A lower bound from overlapping impurity models for a C₁₃H₁₃ cation with one hexagon in the Hubbard model

The neutral parent is C₁₃H₁₃, with the SMILES [CH2]C(C=C)=CC=Cc1ccccc1. Its 13 carbons, numbered in that order, have one π orbital each, and the 13 bonds are 1–2–3–4, 5–6–…–13, 2–5 and 8–13. The Hamiltonian is H = −t Σ hᵢⱼ + U Σ nᵢ↑nᵢ↓, where hᵢⱼ = Σσ (c†ᵢσ cⱼσ + h.c.) hops along a bond. Here t = 1 and U = 1, so energies are in units of t.

We bound E₀, the lowest energy of this finite lattice model with 12 π electrons, by writing H as small impurity models plus free electrons.

Bounds are rounded outwards (lower ones down, upper ones up). Gaps and their percentages come from the printed numbers.

The Hückel levels are ±2.165, ±1.945, ±1.459, ±1 (twice), ±0.630 and 0, so 12 free electrons close a shell below a gap of 0.630. The best determinant found gives −13.601 and a matrix-product state of bond dimension 320 gives E₀ ≤ −13.835. The difference, 0.234, serves as the correlation energy.

Let P be the spin-summed density matrix of free electrons at a temperature τ. For τ = 0.1, the best of seven tried for single atoms, the chemical potential is −0.31 and the occupations, each rounded from its full value, are over 1.99 (×5), 1.92, 0.08 and under 0.01 (×6). In P, atom i is tied to just one other orbital, its bath fᵢ ∝ Σ Pᵢⱼcⱼ over j ≠ i. Since n↑n↓ = 0.5(n − 1)² + 0.5(n − 1), we take from H, for each atom, the two-orbital piece 0.5(nᵢ − 1)² − vΣσ(c†ᵢσfᵢσ + h.c.) + a(nᵢ − 1) + b(Σσ f†ᵢσfᵢσ − 1), with fᵢ normalized. What remains has no interaction, and the lowest energies of all the parts add up to a lower bound, although the fᵢ overlap. A piece's lowest energy is taken over all electron numbers. Below, fᵢ is row i of 100P, rounded and without its smallest entries, for the first of the equivalent atoms; v, a and b are tuned; and the slack is the piece's mean in the symmetry-averaged trial state less its bound.

atoms | fᵢ ∝ | v | a | b | energy ≥ | slack
1 | 73c₂ − 32c₄ + 24c₅ − 24c₇ − 22c₆ + 12c₉ + 12c₁₃ − 11c₁₁ + 8c₈ | 0.16 | 0.27 | 0.1 | −0.1649 | 0.037
2 | 73c₁ + 51c₅ + 41c₃ − 15c₇ + 5c₉ + 5c₁₃ − 4c₁₁ | 0.47 | 0.48 | 0.43 | −0.7261 | 0.018
3 | 90c₄ + 41c₂ − 7c₆ | 0.47 | 0.24 | 0.24 | −0.7227 | 0.009
4 | 90c₃ − 32c₁ − 17c₅ + 10c₇ − 4c₉ − 4c₁₃ + 3c₁₁ | 0.28 | 0.28 | 0.23 | −0.3643 | 0.013
5 | 65c₆ + 51c₂ + 24c₁ + 24c₇ − 17c₄ − 14c₈ − 12c₉ + 12c₁₁ − 12c₁₃ + 4c₁₀ + 4c₁₂ | 0.34 | −0.09 | −0.38 | −0.5062 | 0.024
6 | 66c₇ + 65c₅ − 22c₁ − 16c₉ − 16c₁₃ + 12c₁₁ − 7c₃ | 0.43 | 0.47 | 0.38 | −0.6514 | 0.017
7 | 66c₆ + 49c₈ − 24c₁ + 24c₅ − 15c₂ − 13c₁₁ + 12c₉ + 12c₁₃ + 10c₄ − 7c₁₀ − 7c₁₂ | 0.27 | 0.04 | −0.27 | −0.3790 | 0.026
8 | 57c₉ + 57c₁₃ + 49c₇ − 27c₁₁ − 14c₅ + 8c₁ | 0.47 | 0.47 | 0.42 | −0.7235 | 0.017
9, 13 | 69c₁₀ + 57c₈ − 31c₁₂ − 16c₆ + 12c₁ − 12c₅ + 12c₇ + 6c₁₁ − 6c₁₃ + 5c₂ − 4c₄ | 0.36 | 0.06 | −0.03 | −0.5149 | 0.019
10, 12 | 69c₉ + 65c₁₁ − 31c₁₃ − 7c₇ + 4c₅ | 0.64 | 0.48 | 0.42 | −1.0552 | 0.009
11 | 65c₁₀ + 65c₁₂ − 27c₈ − 13c₇ + 12c₅ + 12c₆ − 11c₁ + 6c₉ + 6c₁₃ − 4c₂ + 3c₄ | 0.28 | 0.1 | −0.01 | −0.3675 | 0.028

The 13 pieces add up to at least −7.7458. H's one-body matrix less theirs has eigenvalues e = −1.6752, −1.5623, −0.9629, −0.5055, −0.4513, −0.4437, −0.4407, −0.4368, −0.4337, −0.1725, 0.1755, 0.6833 and 0.9659, and the remainder is Σ e(n − 1) over those orbitals, plus (U/2)(12 − 13) = −0.5. With 12 electrons Σ e(n − 1) is at least −5.942, so E₀ ≥ −0.5 − 5.942 − 7.7458 = −14.1878. The 13 pieces' slacks add up to 0.245, which is 69% of the 0.3528 between this and the upper bound. The pieces take so much hopping that the gap at the Fermi level shrinks from 0.630 to almost nothing in the remainder.

With P unrounded, τ sets how far the baths reach. A piece can also be a bond with its baths (orthogonalized to it and each other), any one-body terms and tuned shares of U. Each bound is found and verified in about 0.5 s for atoms and 2.4 s for bonds, and gaps are shares of the correlation energy.

τ | neighbours' share of Σ Pᵢⱼ², i ≠ j | E₀ ≥ from 13 atoms | gap | E₀ ≥ from 13 bonds | gap
0.1 | 85% | −14.145 | 132% | −13.935 | 43%
0.2 | 89% | −14.195 | 154% | −13.965 | 56%
0.3 | 92% | −14.208 | 159% | −13.978 | 61%
0.5 | 96% | −14.297 | 197% | −13.991 | 67%
0.7 | 98% | −14.433 | 256% | −14.015 | 77%
1 | 99% | −14.568 | 313% | −14.049 | 91%
2 | 99.9% | −14.703 | 371% | −14.094 | 111%

At τ = 0.1, the 15 connected triples with their baths (up to six orbitals, 72 s) give E₀ ≥ −13.863, a gap of 12%. Without baths, the bounds and gaps are −16.401 (1097%) for atoms, −15.495 (709%) for bonds, −14.644 (346%) for triples and −14.151 (135%) for connected sets of four. At best, −13.863 ≤ E₀ ≤ −13.835. At other U, the best of those temperatures give:

U | best determinant | E₀ ≤ | τ | E₀ ≥ from atoms | gap | τ | E₀ ≥ from bonds | gap
0.5 | −14.999 | −15.057 | 0.1 | −15.143 | 148% | 0.1 | −15.086 | 50%
2 | −10.829 | −11.737 | 0.5 | −12.724 | 109% | 0.7 | −12.104 | 40%
4 | −6.909 | −8.776 | 1 | −10.786 | 108% | 1 | −9.560 | 42%
8 | −4.222 | −5.950 | 2 | −8.889 | 170% | 2 | −7.332 | 80%